A moment hierarchy for Cr₉Ni as a ring of 10

Sites 1…9 are Cr³⁺ (s = 3/2); site 10 is Ni²⁺ (s = 1). H = Σ J Sᵢ·Sⱼ over 10 bonds (model values, cm⁻¹):
J = 14 on 1–10, 9–10
J = 12 on 1–2, 2–3, 3–4, 4–5, 5–6, 6–7, 7–8, 8–9
It has 786,432 states and 2 site symmetries. Enclose its ground-state energy E₀.

Bounds are rounded outwards (lower ones down, upper ones up). Gaps and percentages come from the printed bounds.

Luttinger–Tisza. As a matrix, J + diag(μ) ⪰ 0 for μ = 22.3 on {1,9}, 24 on {2,8}, 24.1 on {3…7} and 38.4 on {10}. Then H + ½Σ μSᵢ² is a sum of squares, and E₀ ≥ −½Σ μ s(s+1) = −½(2×22.3×3.75 + 2×24×3.75 + 5×24.1×3.75 + 38.4×2) ≥ −437.97. With s² instead, unentangled states have ⟨H⟩ ≥ −258.94.

Or split H into solvable pieces and their symmetry images, and add up the minima. S(A) sums the spins on the sites A:
  12 S₂·S(1,3) ≥ −12×(3/2)×(3 + 1) = −72; likewise S₈·S(7,9)
  12 S₄·S(3,5) ≥ −12×(3/2)×(3 + 1) = −72; likewise S₆·S(5,7)
  14 S₁₀·S(1,9) ≥ −14×1×(3 + 1) = −56
So E₀ ≥ −2×72 − 2×72 − 56 = −344. Luttinger–Tisza's optimum would make 14 S₁₀·S(1,9) ≈ −77, below its minimum.

From above, couple spins of sizes a and b to c (a ⊗ b → c), step by step. In a coupled state Sᵢ acts as gᵢS(A) (projection theorem), with g = 1 at first. Joining A to B adds the energy K times the product S(A)·S(B), where K = Σ J gᵢgⱼ over the bonds between them:
  Align S(7,9) to 3: g = 1/2.
  S(7,9) with S₈, 3 ⊗ 3/2 → 3/2: product (3.75 − 12 − 3.75)/2 = −6, K = 2×12×(1/2) = 12, energy −72; g scales by (12 − 6)/3.75 = 8/5 and −3/5.
  S₁ with S(7,8,9), 3/2 ⊗ 3/2 → 3: product (12 − 3.75 − 3.75)/2 = 2.25, K = 0, energy 0; g scales by 1/2 and 1/2.
  S(1,7,8,9) with S₁₀, 3 ⊗ 1 → 2: product (6 − 12 − 2)/2 = −4, K = 14×(1/2) + 14×(2/5) = 12.6, energy −50.4; g scales by (12 − 4)/6 = 4/3 and −1/3.
  S(1,7,8,9,10) with S₃, 2 ⊗ 3/2 → 7/2: product (15.75 − 6 − 3.75)/2 = 3, K = 0, energy 0; g scales by (6 + 3)/15.75 = 4/7 and 3/7.
  S(1,3,7,8,9,10) with S₂, 7/2 ⊗ 3/2 → 2: product (6 − 15.75 − 3.75)/2 = −6.75, K = 12×(8/21) + 12×(3/7) = 68/7, energy −459/7; g scales by (15.75 − 6.75)/6 = 3/2 and −1/2.
  S(1,2,3,7,8,9,10) with S₅, 2 ⊗ 3/2 → 7/2: product (15.75 − 6 − 3.75)/2 = 3, K = 0, energy 0; g scales by (6 + 3)/15.75 = 4/7 and 3/7.
  S(1,2,3,5,7,8,9,10) with S₄, 7/2 ⊗ 3/2 → 2: product (6 − 15.75 − 3.75)/2 = −6.75, K = 12×(18/49) + 12×(3/7) = 468/49, energy −3159/49; g scales by (15.75 − 6.75)/6 = 3/2 and −1/2.
  S(1…5,7,8,9,10) with S₆, 2 ⊗ 3/2 → 1/2: product (0.75 − 6 − 3.75)/2 = −4.5, K = 12×(9/14) + 12×(96/245) = 3042/245, energy −13689/245.
So E₀ ≤ −72 − 50.4 − 459/7 − 3159/49 − 13689/245 = −10791/35, with S = 1/2.

Matrix-product states of spin 1/2 keeping 10, 30 and 100 multiplets (1 s) certify E₀ ≤ −327.73, −327.97 and −327.97. From below, minimize ⟨H⟩ over moments that obey ⟨O†O⟩ ≥ 0 for O in a growing span of operators, and two commutator conditions that any ground state meets. Quadratics are Sᵢ·Sⱼ, Sᵢ×Sⱼ and the symmetric traceless tensors SᵢᵃSⱼᵇ (also with i = j). Gaps are relative to the best trial energy, −327.97:
  the identity and the 10 spins, which is Luttinger–Tisza with the best μ (25 moments, <0.1 s): E₀ ≥ −436.69, gap 33%
  + quadratics on the 10 bonds (153 moments, <0.1 s): E₀ ≥ −334.86, gap 2.1%
  + quadratics on 20 pairs within distance 2 (337 moments, 0.2 s): E₀ ≥ −332.83, gap 1.5%
  + quadratics on all 45 pairs (560 moments, 1 s): E₀ ≥ −330.56, gap 0.79%
  + ⟨[H, Sᵢ·Sⱼ×Sₖ]⟩ = 0 (560 moments, 1 s): E₀ ≥ −330.35, gap 0.73%
  + ⟨[O†, [H, O]]⟩ ≥ 0 (560 moments, 4 s): E₀ ≥ −329.86, gap 0.58%
  + Sᵢ(Sⱼ·Sₖ) and Sᵢ·Sⱼ×Sₖ on connected sites (1118 moments, 5 s): E₀ ≥ −328.49, gap 0.16%
So −32.849 ≤ E₀/10 ≤ −32.797. Entanglement gains at least −258.94 + 327.97 = 69.03 cm⁻¹, and the enclosure's width, 0.52, is 0.75% of that.

The quadratics gain 106.13 in reaching −330.56. That bound falls to −336.16 (5% of the gain lost) without Sᵢ·Sⱼ, falls to −383.02 (49% of the gain lost) without Sᵢ×Sⱼ and falls to −330.68 (under 1% of the gain lost) without the tensors.

Uncertified mean ⟨Sᵢ·Sⱼ⟩ in the last relaxation (trial state in brackets), for 19 of the 45 pairs:
  distance 1: −2.95 (−2.94) on 2 pairs like 1–2, −1.91 (−1.91) on 2 pairs like 1–10, −2.81 (−2.80) on 2 pairs like 2–3, −2.86 (−2.86) on 2 pairs like 3–4, −2.84 (−2.84) on 2 pairs like 4–5
  distance 2: 1.96 (1.97) on 2 pairs like 1–3, 1.85 (1.86) on 1–9
  distance 3: −1.77 (−1.79) on 2 pairs like 1–4
  distance 4: 1.56 (1.59) on 2 pairs like 1–5
  distance 5: −1.53 (−1.58) on 2 pairs like 1–6
The pieces' gap of 4.9% arises as the trial state's unrounded correlations give 12 S₂·S(1,3) ≈ −69.0 against −72, 12 S₄·S(3,5) ≈ −68.3 against −72 and 14 S₁₀·S(1,9) ≈ −53.4 against −56.

With ⟨H⟩ at most the trial energy, quadratics and commutators certify that in any ground state ⟨Sᵢ·Sⱼ⟩, averaged over the 2 pairs like 2–3, is in [−2.93, −2.63], below the unentangled limit −2.25. Likewise S(S+1) ≤ 1.6, so the total spin is 1/2. As no loop is frustrated, Lieb–Mattis agrees.